Delsarte–Yudin bounds for 40 particles on the sphere S⁴ with the harmonic contact repulsion max(0, 1 − r/1.7)²

N = 40 classical particles lie on the unit sphere in ℝ⁵, and r is the chord between two. The energy E sums max(0, 1 − r/1.7)² over all 780 pairs, and E₀ is its minimum. Particles may coincide.

Bounds are rounded outwards (lower ones down, upper ones up). Gaps and the slack on the trial come from the printed bounds.

Write max(0, 1 − r/1.7)² as f(t), with t = x·y = 1 − r²/2. The zonal polynomials of S⁴ are P₁ = t, P₂ = (5t² − 1)/4, P₃ = (7t³ − 3t)/4, P₄ = (21t⁴ − 14t² + 1)/8, P₅ = (33t⁵ − 30t³ + 5t)/8, … By the addition theorem, each structure factor S_k = 1 + (1/20) Σ_pairs P_k(t) is a sum of squares. For h = Σ c_k P_k,
E = 800 c₀ − 20 h(1) + Σ_pairs (f − h) + 20 Σ_(k≥1) c_k S_k,
so E₀ ≥ 800 c₀ − 20 h(1) if h ≤ f and c₁, c₂, … ≥ 0. Numerically f = 0.0775 + 0.209 P₁ + 0.220 P₂ + 0.123 P₃ + 0.0609 P₄ + 0.0501 P₅ + 0.0357 P₆ + 0.0231 P₇ + 0.0223 P₈ + … No coefficient with 1 ≤ k ≤ 20 is below −10⁻⁵.

Linear programs find h, and interval arithmetic proves h ≤ f. The dual optimum (uncertified) gives a particle w partners at each contact point t, and its first negative S_k shows the least degree worth trying next.
degree | t (w) with w ≥ 0.01 | f(t) | lower bound | next S_k ≤ −0.002 (k ≤ 20) | seconds
1 | −0.026 (39) | 0.025 | 19.3 | S₂ = −8.7 | 0.05
2 | −1 (6.2), 0.158 (32.8) | 0, 0.056 | 36.7 | S₃ = −8.8 | 0.06
3 | −0.72 (3.7), −0.364 (16.1), 0.392 (19.2) | 0, 0.001, 0.123 | 47.650 | S₄ = −1.8 | 0.05
4 | −0.904 (2.5), −0.301 (19.9), 0.437 (16.6) | 0, 0.003, 0.141 | 47.852 | S₅ = −1.2 | 0.07
5 | −0.753 (5.4), −0.206 (18.7), 0.46 (15) | 0, 0.007, 0.151 | 48.000 | S₉ = −0.79 | 0.05
9 | −0.775 (4.7), −0.255 (16.8), 0.101 (3.6), 0.47 (13.9) | 0, 0.005, 0.045, 0.156 | 48.034 | – | 0.07

The best of 300 descents has, numerically, 8 kinds of site, with t from −0.864 to 0.575. Its S_k start 3.7×10⁻⁶, 0.00012, 0.0027, 0.023, 0.16, 1.8, 2.5, 0.44. Its verified energy gives 48.034 ≤ E₀ ≤ 48.213. Random positions average 60.42, so the correlation energy (the amount that the upper bound saves) is 12.21. Relative to the correlation energy, the gap is 237% at degree 1, 94% at 2, 4.6% at 3, 3.0% at 4, 1.7% at 5 and 1.5% at 9.

A short certificate is exactly
h = 0.07533 + 0.201 P₁ + 0.2006 P₂ + 0.0943 P₃ + 0.0244 P₄ + 0.0138 P₅ + 0.0027 P₉,
with h ≤ f proved on 20 subintervals. It has h(1) = 0.61213 against f(1) = 1, so E₀ ≥ 48.021. Its slack on the trial is 0.192. From unrounded values, the S_k supply 44.6% of that, including S₃ (2.6%), S₄ (5.8%), S₅ (23.1%) and S₉ (12.8%). The table shares out the rest, assigning the trial's pairs to the nearest local minimum of f − h.
t | P₁, P₂, P₃, P₄, P₅, P₉ | f | h | pairs | share of slack
−0.775 | −0.775, 0.501, −0.233, 0.021, 0.108, −0.015 | 0 | −0.00003 | 90 | 21.6%
−0.253 | −0.253, −0.17, 0.161, 0.024, −0.102, −0.022 | 0.00473 | 0.00471 | 320 | 22.9%
0.105 | 0.105, −0.236, −0.077, 0.106, 0.061, 0.042 | 0.04537 | 0.04536 | 95 | 1.6%
0.469 | 0.469, 0.025, −0.171, −0.133, −0.0001, −0.052 | 0.15508 | 0.15507 | 275 | 9.3%

The same h gives E₀ ≥ 0.037665N² − 0.306065N for every N.
N | lower | upper
38 | 42.757 | 42.983
39 | 45.351 | 45.560
40 | 48.021 | 48.213
41 | 50.766 | 50.938
42 | 53.586 | 53.750